Is there a complete gap above band 1 of an oblique lattice with plane group p2?

An atom in the infinite continuum has H = −∇² + V with

V = −2.5 cos x − cos(2x − y).

The coordinates are the phases bᵢ·r of the cell's reciprocal basis, so ∇² = ∂x² + 0.5∂x∂y + 1.25∂y², with energies in units of ħ²b₁²/2m. Reciprocal vectors G = (h, j) have integer entries, and |G|² = h² + 0.5hj + 1.25j². Bound Δ = min E₂(k) − max E₁(k), over the whole Brillouin zone of the primitive cell. Γ is the point k = 0.

Bounds are rounded outwards (lower ones down, upper ones up), and squared distances are rounded up. Percentages and bounds on Δ come from the printed numbers, unless marked “before rounding” or “by slope”.

Term by term, V ≥ v = −(2.5×1 + 1×1) = −3.5. Treated as separate oscillators (uncertified), the wells give Δ ≈ 0.97.

well at (in units of π) | per primitive cell | V | curvatures κ | quanta √(2κ) | lowest level
(0, 0) | 1 | −3.50 | 0.473, 6.28 | 0.973, 3.54 | −1.24

Symmetry and time reversal leave 1/2 of the zone, a polygon with corners (5/38, −10/19), (−5/38, 10/19), (23/38, −8/19), (15/38, 8/19) and (15/38, −11/19), where |k|² ≤ 35/76. Plane waves up to a cutoff give upper bounds. On the rest H(k) ≥ d(G) = (|G| − |k|max)² − 3.5. If every d exceeds −0.4, subtracting Σ V|G⟩⟨G|V/(d + 0.4) over them (Schur) gives a lower matrix, whose levels below −0.4 are lower bounds at every k. Where a coarse search puts the edges, the two matrices give:

G² up to | waves | least d | E₁ at (1/2, −1/2) | E₂ at (0, 1/2)
4 | 11 | (√4.25 − 0.679)² − 3.5 ≈ −1.6 | ≤ −1.220, no lower bound | ≤ −0.967, no lower bound
7 | 23 | (√8.75 − 0.679)² − 3.5 ≈ 1.7 | [−1.643, −1.429] | [−1.108, −1.043]
17 | 51 | (√18.25 − 0.679)² − 3.5 ≈ 9.4 | [−1.48742, −1.48710] | [−1.05825, −1.05810]
34.25 | 97 | (√34.75 − 0.679)² − 3.5 ≈ 23.7 | [−1.487336, −1.487329] | [−1.058192, −1.058190]

With 97 waves, the symmetry points and corners show that Δ ≤ −1.058 + 1.488 = 0.43:

k | levels for V = 0 | E₁ | E₂
Γ | 0, 1 (×2) | [−1.618, −1.617] | [−0.479, −0.478]
(1/2, 0) | 1/4 (×2) | [−1.616, −1.615] | [−0.482, −0.481]
(0, 1/2) | 5/16 (×2) | [−1.488, −1.487] | [−1.059, −1.058]
(1/2, −1/2) | 7/16 (×2) | [−1.488, −1.487] | [−1.055, −1.054]
(5/38, −10/19) | 0.33 (×2) | [−1.490, −1.489] | [−1.055, −1.054]
(23/38, −8/19) | 0.46 (×3) | [−1.499, −1.498] | [−1.031, −1.030]

In between, use that H(k) − |k|² is affine in k. Cut the domain into six cells and freeze the lowest state of each centre. Its energy is at least E₁ and convex in k, so the corners prove E₁ ≤ −1.341:

corners | top Ritz value there
(0, 0), (−5/38, 10/19), (15/38, 8/19) | −1.522, −1.372, −1.369
(5/38, −10/19), (0, 0), (5/19, −1/19) | −1.341, −1.595, −1.578
(5/38, −10/19), (23/38, −8/19), (5/19, −1/19) | −1.346, −1.422, −1.551
(5/38, −10/19), (23/38, −8/19), (15/38, −11/19) | −1.425, −1.412, −1.483
(5/19, −1/19), (0, 0), (15/38, 8/19) | −1.603, −1.550, −1.370
(5/19, −1/19), (23/38, −8/19), (15/38, 8/19) | −1.585, −1.402, −1.393

For E₂, cut the domain afresh, and in each cell add to the lower matrix a large multiple of the projector on the centre's lowest state. That has rank one, so the least eigenvalue μ is still at most E₂. For any point c, μ − |k − c|² is concave in k, so its least value at the corners bounds the whole cell. With rounded entries this gives E₂ ≥ −1.321:

corners | μ there | c | squared distance to c | least difference
(0, 0), (−5/38, 10/19), (15/38, 8/19) | −0.555, −1.132, −1.060 | (0.06, 0.49) | 0.319, 0.035, 0.107 | −1.167
(5/38, −10/19), (0, 0), (5/19, −1/19) | −1.194, −0.486, −0.545 | (5/38, −10/19) | 0, 0.329, 0.329 | −1.194
(5/38, −10/19), (23/38, −8/19), (5/19, −1/19) | −1.148, −1.037, −0.582 | (0.27, −0.5) | 0.022, 0.134, 0.249 | −1.171
(5/38, −10/19), (23/38, −8/19), (15/38, −11/19) | −1.059, −1.064, −1.046 | (0.37, −0.47) | 0.068, 0.065, 0.015 | −1.129
(5/19, −1/19), (0, 0), (15/38, 8/19) | −0.532, −0.503, −1.103 | (15/38, 8/19) | 0.329, 0.461, 0 | −1.103
(5/19, −1/19), (23/38, −8/19), (15/38, 8/19) | −0.530, −1.100, −1.114 | (0.5, 0.01) | 0.069, 0.221, 0.201 | −1.321

Conversely, E₁ ≥ −1.487336 at (1/2, −1/2) and E₂ ≤ −1.058190 at (0, 1/2), so Δ ≤ 0.429146. The slack is the distance to that, as a share of its size. Now bisect the worst cell repeatedly, each half keeping its parent's bound if that is better. Here the corner values and distances aren't rounded. For comparison, the last column uses only that √(E + 3.5) has slope at most 1 in k, with at least as many cells.

cells | max E₁ ≤ | min E₂ ≥ | Δ ≥ | slack | time | Δ ≥, by slope
3 + 3 | −1.204 | −1.555 | −0.351 | 182% | 20 ms | −3.636
6 + 6 | −1.341 | −1.318 | 0.023 | 95% | 53 ms | −1.966
24 + 24 | −1.445 | −1.085 | 0.360 | 16% | 0.2 s | −0.692
100 + 100 | −1.4839 | −1.0590 | 0.4249 | 0.99% | 1.0 s | −0.003
400 + 400 | −1.487276 | −1.058192 | 0.429084 | 0.014% | 3.8 s | 0.258

So 0.429084 ≤ Δ ≤ 0.429146, and the gap is complete. Before rounding, the cutoff's uncertainty in the two levels behind the upper bound makes up 10% of this interval. Discarding the cells whose bounds rule them out puts the minimum within 0.087 of (0, 1/2), up to symmetry. The oscillator estimate is about 2.3 times the gap.

The same proof at other depths gives:

V scaled by | max E₁ | min E₂ | Δ
0.25 | [0.143, 0.145] | [0.143, 0.145] | [−0.002, 0.002]
0.5 | [−0.342, −0.341] | [−0.199, −0.197] | [0.142, 0.145]
0.75 | [−0.894, −0.893] | [−0.610, −0.608] | [0.283, 0.286]
1 | [−1.487336, −1.487276] | [−1.058192, −1.058190] | [0.429084, 0.429146]